Eleven impenetrable particles of unequal masses

Point particles of masses 3, 2, 3, 6, 2, 6, 3, 6, 2, 6 and 6 keep that order in a hard box of length 1. H = −Σ(1/mᵢ)∂ᵢ², and ψ vanishes at every contact, so this is a billiard in an 11-simplex. Bound its ground energy E, in units of π².

Bounds are rounded outwards (lower ones down, upper ones up). Percentages come from the printed bounds.

Equal masses m are free fermions with E = 506/m, and adding mass lowers E, so 253/3 ≤ E ≤ 253.

Let s₀, …, s₁₁ be the gaps. Their product φ is positive, and its local energy Hφ/φ, whose minimum is a lower bound (Barta), is 2/(3s₀s₁) + 1/(s₁s₂) + 2/(3s₂s₃) + 1/(3s₃s₄) + 1/(s₄s₅) + 1/(3s₅s₆) + 2/(3s₆s₇) + 1/(3s₇s₈) + 1/(s₈s₉) + 1/(3s₉s₁₀) + 1/(3s₁₀s₁₁). Apply AM–GM with the weights (7, 6, 6, 3, 8, 3, 7, 3, 8, 3, 6)/60. The resulting monomial is least at s = (7, 13, 12, 9, 11, 11, 10, 10, 11, 11, 9, 6)/120, so π²E ≥ 8×60³/(6⁶·7⁷·9¹⁸·10²⁰·11⁴⁴·12¹⁸·13¹³·16¹⁶·18¹⁸·21¹⁴·36⁶)^(1/60), or E ≥ 90.49.

Dropping the kinetic energy of every (k + 1)-th particle turns it into a wall that may stand anywhere. A block between walls costs e/length², and by Hölder the blocks together cost at least (Σ∛e)³. Unequal blocks are triangles and tetrahedra, certified by finite elements. Their e and all cube roots are rounded down.

k | frozen particles | blocks' masses and e | cost
1 | 1, 3, 5, 7, 9, 11 | (2) 1/2; (6) 1/6; (6) 1/6; (6) 1/6; (6) 1/6 | (0.793 + 0.550 + 0.550 + 0.550 + 0.550)³ ≥ 26.81
1 | 2, 4, 6, 8, 10 | (3) 1/3; (3) 1/3; (2) 1/2; (3) 1/3; (2) 1/2; (6) 1/6 | (0.693 + 0.693 + 0.793 + 0.693 + 0.793 + 0.550)³ ≥ 74.88
2 | 1, 4, 7, 10 | (2, 3) 2.062; (2, 6) 1.555; (6, 2) 1.555; (6) 1/6 | (1.272 + 1.158 + 1.158 + 0.550)³ ≥ 70.85
2 | 2, 5, 8, 11 | (3) 1/3; (3, 6) 1.214; (6, 3) 1.214; (2, 6) 1.555 | (0.693 + 1.066 + 1.066 + 1.158)³ ≥ 63.18
2 | 3, 6, 9 | (3, 2) 2.062; (6, 2) 1.555; (3, 6) 1.214; (6, 6) 5/6 | (1.272 + 1.158 + 1.066 + 0.941)³ ≥ 87.35
3 | 1, 5, 9 | (2, 3, 6) 4.415; (6, 3, 6) 2.964; (6, 6) 5/6 | (1.640 + 1.436 + 0.941)³ ≥ 64.81
3 | 2, 6, 10 | (3) 1/3; (3, 6, 2) 4.622; (3, 6, 2) 4.622; (6) 1/6 | (0.693 + 1.665 + 1.665 + 0.550)³ ≥ 95.63
3 | 3, 7, 11 | (3, 2) 2.062; (6, 2, 6) 3.514; (6, 2, 6) 3.514 | (1.272 + 1.520 + 1.520)³ ≥ 80.17
3 | 4, 8 | (3, 2, 3) 5.325; (2, 6, 3) 4.622; (2, 6, 6) 3.665 | (1.746 + 1.665 + 1.541)³ ≥ 121.4

Each particle moves in k of its k + 1 rows, so E ≥ 26.81 + 74.88 ≥ 101.6, E ≥ (70.85 + 63.18 + 87.35)/2 ≥ 110.6 and E ≥ (64.81 + 95.63 + 80.17 + 121.4)/3 ≥ 120.6. From above, try Πsᵃ, with a power a for each gap.

gap | adjacent Σ1/m | a | Σ(1/m)/(2a − 1) | mean s
s₀ | 1/3 | 5/4 | 2/9 | 3.5/47 = 0.074
s₁ | 1/3 + 1/2 = 5/6 | 7/4 | 1/3 | 4.5/47 = 0.096
s₂ | 1/2 + 1/3 = 5/6 | 7/4 | 1/3 | 4.5/47 = 0.096
s₃ | 1/3 + 1/6 = 1/2 | 3/2 | 1/4 | 4/47 = 0.085
s₄ | 1/6 + 1/2 = 2/3 | 3/2 | 1/3 | 4/47 = 0.085
s₅ | 1/2 + 1/6 = 2/3 | 3/2 | 1/3 | 4/47 = 0.085
s₆ | 1/6 + 1/3 = 1/2 | 3/2 | 1/4 | 4/47 = 0.085
s₇ | 1/3 + 1/6 = 1/2 | 3/2 | 1/4 | 4/47 = 0.085
s₈ | 1/6 + 1/2 = 2/3 | 3/2 | 1/3 | 4/47 = 0.085
s₉ | 1/2 + 1/6 = 2/3 | 3/2 | 1/3 | 4/47 = 0.085
s₁₀ | 1/6 + 1/6 = 1/3 | 5/4 | 2/9 | 3.5/47 = 0.074
s₁₁ | 1/6 | 1 | 1/6 | 3/47 = 0.064

With Σ(2a + 1) = 47 and the fourth column's sum, Dirichlet's integral gives π²E ≤ 46×45×(121/36)/4. A polynomial factor improves on it:

degree | terms | E ≤ | excess over 121.4 | time
0 | 1 | 176.3 | 45% | 8 ms
1 | 12 | 174.7 | 44% | 9 ms
2 | 78 | 161.4 | 33% | 20 ms
3 | 364 | 157.9 | 30% | 0.2 s

So 121.4 ≤ E ≤ 157.9, where the lower bound is the cost of freezing particles 4 and 8, since each row is a bound by itself. The last trial state has the mean gaps (0.071, 0.097, 0.097, 0.083, 0.090, 0.090, 0.082, 0.082, 0.089, 0.089, 0.072, 0.058).